A wire network of six cells at flux 1/2 per square

1 2 2 3
1 4 4 4
5 5 4 6

Equal digits mark the unit squares of one cell, and thin wires follow the cells' outlines. With f = 1/2 flux quanta per square, bound the lowest eigenvalue λ of (−i d/ds − a)², where a is the vector potential along a wire and junctions are Kirchhoff. In a superconductor, λ sets the Little–Parks shift of Tc.

Bounds are rounded outwards (lower ones down, upper ones up). Percentages come from the printed bounds.

From the picture's lower left corner, the junctions are at A(1, 3), B(3, 3), C(1, 2), D(3, 2), E(4, 2), F(0, 1), G(1, 1), H(4, 1), I(2, 0), J(3, 0). A ring of length P whose flux is δ from an integer costs at least (2πδ/P)². Share out each wire's kinetic energy among rings:

cells enclosed | wires | P | flux | level | share | share×level ≥
3 | BD BE DE | 4 | 1/2 | π²/16 | 1/10 | 0.0616
6 | HJ HJ′ | 4 | 1/2 | π²/16 | 1/10 | 0.0616
1, 4, 6 | AC AF CD DE EH FG GI HJ IJ | 14 | 7/2 | π²/196 | 3/10 | 0.0151
2, 3, 4 | AB AC BE CG EH GI HJ′ IJ | 12 | 7/2 | π²/144 | 1/10 | 0.0068
4, 5, 6 | CD CG DE EH FG FI HJ IJ | 12 | 7/2 | π²/144 | 1/10 | 0.0068
1, 2, 3, 4 | AB AF BE EH FG GI HJ′ IJ | 14 | 9/2 | π²/196 | 1/10 | 0.0050
1, 2, 3, 5 | AB AF BE CD CG DE FI GI | 16 | 7/2 | π²/256 | 2/5 | 0.0154
1, 4, 5, 6 | AC AF CD DE EH FI HJ IJ | 14 | 9/2 | π²/196 | 1/10 | 0.0050
2, 3, 4, 5 | AB AC BE CG EH FG FI HJ′ IJ | 14 | 9/2 | π²/196 | 3/10 | 0.0151

No wire's shares may exceed 1 in all, and each wire collects share×level from every ring through it. The phase θ is for later.

wire | cells beside it | ℓ | θ = 2πf∫x dy | share used | cost per probability
AB | 2 | 2 | 0 | 9/10 | 0.0068 + 0.0050 + 0.0154 + 0.0151 = 0.0423
AC | 1, 2 | 1 | −π | 4/5 | 0.0151 + 0.0068 + 0.0050 + 0.0151 = 0.0420
AF | 1 | 3 | 0 | 9/10 | 0.0151 + 0.0050 + 0.0154 + 0.0050 = 0.0405
BD | 2, 3 | 1 | −3π | 1/10 | 0.0616
BE | 3 | 2 | −4π | 1 | 0.0616 + 0.0068 + 0.0050 + 0.0154 + 0.0151 = 0.1039
CD | 2, 4 | 2 | 0 | 9/10 | 0.0151 + 0.0068 + 0.0154 + 0.0050 = 0.0423
CG | 1, 4 | 1 | −π | 9/10 | 0.0068 + 0.0068 + 0.0154 + 0.0151 = 0.0441
DE | 3, 4 | 1 | 0 | 1 | 0.0616 + 0.0151 + 0.0068 + 0.0154 + 0.0050 = 0.1039
EH | 4 | 1 | −4π | 1 | 0.0151 + 0.0068 + 0.0068 + 0.0050 + 0.0050 + 0.0151 = 0.0538
FG | 1, 5 | 1 | 0 | 4/5 | 0.0151 + 0.0068 + 0.0050 + 0.0151 = 0.0420
FI | 5 | 3 | 0 | 9/10 | 0.0068 + 0.0154 + 0.0050 + 0.0151 = 0.0423
GI | 4, 5 | 2 | −2π | 9/10 | 0.0151 + 0.0068 + 0.0050 + 0.0154 = 0.0423
HJ | 6 | 2 | −4π | 3/5 | 0.0616 + 0.0151 + 0.0068 + 0.0050 = 0.0885
HJ′ | 4, 6 | 2 | −3π | 3/5 | 0.0616 + 0.0068 + 0.0050 + 0.0151 = 0.0885
IJ | 4 | 1 | 0 | 1 | 0.0151 + 0.0068 + 0.0068 + 0.0050 + 0.0050 + 0.0151 = 0.0538

The cheapest wire bounds the whole, so λ ≥ 0.0405, set by AF. From above, London's trial state has constant modulus. If its phase winds (1, 1, 0, 2, 1, 1) times around the cells, its loop currents 2πj obey Kirchhoff's equations, with lengths as resistances and winding − flux as the source:

6j₁ − j₂ − j₄ − j₅ = 1 − 1
−j₁ + 6j₂ − j₃ − 2j₄ = 1 − 1
−j₂ + 4j₃ − j₄ = −1/2
−j₁ − 2j₂ − j₃ + 10j₄ − 2j₅ − 2j₆ = 2 − 2
−j₁ − 2j₄ + 6j₅ = 1 − 1
−2j₄ + 4j₆ = 1 − 1/2

Thus j ≈ (−0.0007, −0.0178, −0.1268, 0.0104, 0.0034, 0.1302), and Σj×(right side) ≈ 0.1285. Times 4π², over the total length 25, this gives λ ≤ 0.2030. The windings (1, 1, 0, 2, 1, 0) give the next-lowest value, 0.2457.

Solving on each wire gives an exact count. The levels below k² number Σ⌊kℓ/π⌋ plus the negative pivots of the Hermitian matrix with diagonal Σ cot kℓ and off-diagonals −Σexp(iθ)/sin kℓ.

Here every kℓ is below π, so only the pivots count.

k | pivots, A to J | count
0.2557 | 6.64, 6.76, 6.86, 6.01, 7.66, 5.36, 2.64, 5.32, 2.12, 0.0064 | 0
0.2558 | 6.64, 6.76, 6.86, 6.01, 7.66, 5.36, 2.64, 5.31, 2.11, −0.0087 | 1

The count gives 0.065382 ≤ λ ≤ 0.065434. The rings reach 62% of that upper bound, and London's exceeds it by 210%.

The three methods at this and other fields:

flux f | rings' bound, best shares | λ | London's bound | windings
1/12 | 0.0310 | 0.0684 to 0.0685 | 0.0759 | (0, 0, 0, 1, 0, 0)
1/6 | 0.0494 | 0.114 to 0.115 | 0.156 | (0, 0, 0, 1, 0, 0)
1/4 | 0.0649 | 0.170 to 0.171 | 0.201 | (0, 1, 0, 1, 1, 0)
1/3 | 0.0381 | 0.184 to 0.185 | 0.201 | (1, 1, 0, 1, 1, 0)
5/12 | 0.0445 | 0.0970 to 0.0971 | 0.164 | (1, 1, 0, 2, 1, 0)
1/2 | 0.0430 | 0.065382 to 0.065434 | 0.203 | (1, 1, 0, 2, 1, 1)